Classical Heisenberg spins on the centred square lattice, with J₁, J₂, J₃ and J₃′

The infinite centred square lattice consists of the integer points (x, y), of type A where x + y is even and B where it is odd, with metric R² = x² + y². Each site has a classical unit vector S in three dimensions, and H = Σ J Sᵢ·Sⱼ, counting each pair once, with couplings labelled by symmetry class.

class | R² | example | pairs per site
1 | 1 | (0,0) to (1,0), A–B | 2
2 | 2 | (0,0) to (1,1), A–A | 1
3 | 4 | (0,0) to (2,0), A–A | 1
3′ | 4 | (−1,0) to (1,0), B–B | 1

Bound the ground-state energy per site, E₀, for (J₁, J₂, J₃, J₃′) = (4, 1, −1, 1), (10, 8, −7, 8), (−3, 2, 3, 1) and (−4, 2, 2, 1).

Decimal bounds are rounded outwards (lower ones down, upper ones up). Gaps come from the printed bounds.

The Luttinger–Tisza method relaxes |S| = 1 on every site to ⟨|S|²⟩ = 1 on average. The energy is then a quadratic form in Fourier modes, so E₀ ≥ min λ(k), where λ is the lowest eigenvalue of Λ = ½ Σ J e^(ik·r), summed over the separations r from one sublattice to another. Here k·r = ux + vy, and the sublattices are those of (0,0) and (1,0). The nonzero upper entries are
Λ₁₁ = 2J₂ cos u cos v + J₃(cos 2u + cos 2v)
Λ₁₂ = J₁(cos u + cos v)
Λ₂₂ = J₃′(cos 2u + cos 2v)

Symmetric points of the zone, with some exact eigenvalues, are:
k₁ = (0°, 0°)
k₂ = (180°, 0°): 2J₃ − 2J₂, 2J₃′
k₃ = (90°, 90°): −2J₃′, −2J₃

For (4, 1, −1, 1), in terms of each class's mean C = ⟨Sᵢ·Sⱼ⟩, the energy per site is E = 8C₁ + C₂ − C₃ + C₃′ ≥ −11. A squared sum of the spins a, b, c, … of a cluster is never negative, and averaging it over the cluster's symmetry images constrains these means. Brackets give the classes of its pairs. Elaborate squares can do better than simple ones, but are listed only where they match the best bound from λ.
On the right triangle a (0,0), b (1,0), c (1,1) [ab, bc in class 1; ac in 2], ⟨|a + 2b + c|²⟩ = 6 + 8C₁ + 2C₂, so L₁ = 3 + 4C₁ + C₂ ≥ 0.
On the straight row a (−1,0), b (0,0), c (1,0) [ab, bc in 1; ac in 3′], ⟨|a + 2b + c|²⟩ = 6 + 8C₁ + 2C₃′, so L₂ = 3 + 4C₁ + C₃′ ≥ 0. So E + 7 = L₁ + L₂ + (1 − C₃) ≥ 0.
In floating point, λ = −7.0623, −4, −2 at the symmetric points. The least found is −7.0623, at k₁. That is weaker than the bound so far. The eigenvector at (0°, 0°) would need |S|² = (1.12, 0.88) on the sublattices.
Lyons and Kaplan fix ⟨|S|²⟩ on each type of site, so a shift of Λ’s diagonal that sums to zero costs unit spins nothing. Adding 1 on A and −1 on B lifts the least λ to −7, at k₁.
Collinear spins at azimuth k·r + φ on the site at r (one φ for each sublattice), with k = (0°, 0°), φ = (0°, 180°), all at polar angle 90° (as whenever none is given), have C = (−1, 1, 1, 1) and E = −7. So E₀ = −7. Relative to the size of the upper bound, the gaps were 57% (bonds) and 0 (squares).

For (10, 8, −7, 8), E = 20C₁ + 8C₂ − 7C₃ + 8C₃′ ≥ −43.
On a (−1,0), b (0,0), c (1,0), d (−1,1), e (1,1), f (0,2) [ab, ad, bc, ce in 1; bd, be, df, ef in 2; bf, de in 3; ac in 3′; ae, af, cd, cf in a further class 4, with R² = 5], ⟨|3a + 3b + 3c + d + e − f|²⟩ = 30 + 48C₁ + 8C₂ − 4C₃ + 18C₃′, so L₃ = 15 + 24C₁ + 4C₂ − 2C₃ + 9C₃′ ≥ 0. So E + 23 = (5/6)L₃ + (14/3)(1 + C₂) + (16/3)(1 − C₃) + (1/2)(1 + C₃′) ≥ 0.
Here λ = −12.1896, −30, −16 at the symmetric points. The least found is −30, at k₂. That is weaker than the bound so far. The eigenvector at (180°, 0°) would need |S|² = (2, 0) on the sublattices.
Adding 7 on A and −7 on B lifts the least λ to −23, at k₂ and k₃.
Collinear spins with k = (180°, 180°), φ = (0°, 0°) have C = (−1, 1, 1, 1) and E = −11. Coplanar spins with k = (90°, 90°), φ = (0°, 180°) and polar angles (0°, 128.7°) have C = (−0.62524, 1, 1, −0.21814) and E ≤ −13.2499. Noncoplanar spins with periods (2,2), (2,−2), pointing along [0,1,0] at (0,0), (2,0); [1,0,0] at (1,0); [0,0,1] at (0,1); [0,−1,0] at (1,1), (3,1); [−1,0,0] at (3,0); [0,0,−1] at (2,1), have C = (0, −1, 1, −1) and E = −23. So E₀ = −23. The gaps were 87% (bonds) and 0 (squares).

For (−3, 2, 3, 1), E = −6C₁ + 2C₂ + 3C₃ + C₃′ ≥ −12.
On the centred square a (1,−1), b (0,0), c (1,0), d (2,0), e (1,1) [ac, bc, cd, ce in 1; ab, ad, be, de in 2; ae, bd in 3], L₄ = ⟨|a + b − c + d + e|²⟩ = 5 − 8C₁ + 8C₂ + 4C₃ ≥ 0.
On the square a (1,−1), b (0,0), c (2,0), d (1,1) [ab, ac, bd, cd in 2; ad, bc in 3], ⟨|b + c − a − d|²⟩ = 4 − 8C₂ + 4C₃, so L₅ = 1 − 2C₂ + C₃ ≥ 0.
On the sites of L₂, L₆ = ⟨|a − b + c|²⟩ = 3 − 4C₁ + 2C₃′ ≥ 0. So E + 5 = (1/2)L₄ + L₅ + (1/2)L₆ ≥ 0.
Here λ = −1.2111, 2, −6 at the symmetric points. The least found is −6, at k₃. That is weaker than the bound so far. The eigenvector at (90°, 90°) would need |S|² = (2, 0) on the sublattices.
Adding 73/50 on A and −73/50 on B lifts the least λ to −49/10, at k = (72.5°, 72.5°). A grid of N steps along each reciprocal period misses at most B(2π/N)²/8, where B sums bounds on Λ's second derivatives in those phases. With B = 19, the grid N = 8192 (refined only where needed, in interval arithmetic) has the least λ = −4.9000, and so proves E₀ ≥ −4.9001.
Coplanar spins with k = (72.5°, 72.5°), φ = (0°, 0°) have C = (0.300706, 0.090424, −0.819152, −0.819152) and E ≤ −4.8999. So −4.9001 ≤ E₀ ≤ −4.8999. The gaps were 145% (bonds), 2.0% (squares) and 0.0041% (Lyons–Kaplan, all from the grid and rounding).

For (−4, 2, 2, 1), E = −8C₁ + 2C₂ + 2C₃ + C₃′ ≥ −13.
On (0,0), (1,0), (2,0) [ab, bc in 1; ac in 3], L₇ = ⟨|a − b + c|²⟩ = 3 − 4C₁ + 2C₃ ≥ 0.
On the sites of L₄, ⟨|a + b − 2c + d + e|²⟩ = 8 − 16C₁ + 8C₂ + 4C₃, so L₈ = 2 − 4C₁ + 2C₂ + C₃ ≥ 0. So E + 5 = (1/2)L₆ + (1/2)L₇ + L₈ ≥ 0.
Here λ = −3.5440, 0, −4 at the symmetric points. The least found is −5, at k = (60°, 60°).
Coplanar spins with k = (60°, 60°), φ = (0°, 0°) have C = (1/2, 1/4, −1/2, −1/2) and E = −5. So E₀ = −5. The gaps were 160% (bonds) and 0 (squares).